A ring of 16 squares around 1/4 of a flux quantum

· A B C ·
· D E F ·
G H ○ I ·
J K L M N
O P · · ·

A flux f = 1/4 threads the hole ○, and the lettered unit squares are field-free, with Neumann walls. Bound the lowest eigenvalue λ₁ of the continuum magnetic Laplacian.

Bounds, including those on the difference between two levels, are rounded outwards (lower ones down, upper ones up). Gaps and that difference come from the printed bounds.

For an upper bound, let ψ have constant modulus, and let its phase change only across the strips from the hole to the outside: I and L of length 1; BE and GH of length 2. They add like resistors, to Σ1/length = 3, so λ₁ ≤ (π/2)²/(16×3) ≤ 0.0515.

From below, split ψ into its means on the squares and a remainder, which costs at least π². That gives 1/λ₁ ≤ 1/a + 1/π², where a is the lowest level of the squares' graph Laplacian, with the phase π/2 on KL. Less 0.0213, that matrix has these Gaussian pivots:

square | neighbours | diagonal | pivot
A | B D | 1.9787 | 1.979
B | A C E | 2.9787 | 2.473
C | B F | 1.9787 | 1.574
D | A E H | 2.9787 | 2.344
E | B D F | 2.9787 | 1.797
F | C E I | 2.9787 | 1.357
G | H J | 1.9787 | 1.979
H | D G K | 2.9787 | 1.736
I | F M | 1.9787 | 1.178
J | G K O | 2.9787 | 2.318
K | H J L P | 3.9787 | 2.635
L | K M | 1.9787 | 1.599
M | I L N | 2.9787 | 1.481
N | M | 0.9787 | 0.304
O | J P | 1.9787 | 1.341
P | K O | 1.9787 | 0.00021

All 16 are positive, so a > 0.0213 and λ₁ ≥ 0.0212. On Crouzeix–Raviart triangles of diameter h:

h | edges | Liu's bound | linear Ritz | gap/Ritz | time
1 | 108 | 0.0238 | 0.0318 | 25% | 20 ms
1/2 | 408 | 0.0257 | 0.0290 | 11% | 40 ms
1/4 | 1584 | 0.0266 | 0.0280 | 5.0% | 90 ms
1/8 | 6240 | 0.02703 | 0.02755 | 1.9% | 0.4 s

Given Liu's bound on a higher level, Lehmann–Goerisch with quartic elements encloses two.

f | graph bound | given | λ₁ | λ₂ | strips' bound
1/12 | 0.00240 | λ₃ ≥ 0.413 | 0.003103 to 0.003105 | 0.2813 to 0.2814 | π²/1728 ≤ 0.00572
1/6 | 0.00959 | λ₃ ≥ 0.432 | 0.01231 to 0.01232 | 0.2531 to 0.2532 | π²/432 ≤ 0.0229
1/4 | 0.0212 | λ₃ ≥ 0.452 | 0.02728 to 0.02729 | 0.2185 to 0.2187 | π²/192 ≤ 0.0515
1/3 | 0.0368 | λ₃ ≥ 0.468 | 0.04728 to 0.04729 | 0.1827 to 0.1828 | π²/108 ≤ 0.0914
5/12 | 0.0548 | λ₃ ≥ 0.478 | 0.07029 to 0.07031 | 0.1497 to 0.1498 | 25π²/1728 ≤ 0.143
1/2 | 0.0666 | λ₃ ≥ 0.482 | 0.08533 to 0.08535 | 0.1312 to 0.1313 | π²/48 ≤ 0.206

At f = 1/2 they avoid crossing by 0.0458 to 0.0460, and the lower quartic state has these probabilities, in percent and uncertified:

   ·  7.8  6.5  5.3    ·
   ·  8.0  5.7  3.2    ·
10.3  8.7    ○  0.4    ·
10.5  8.4  3.5  0.5  0.3
11.0  9.9    ·    ·    ·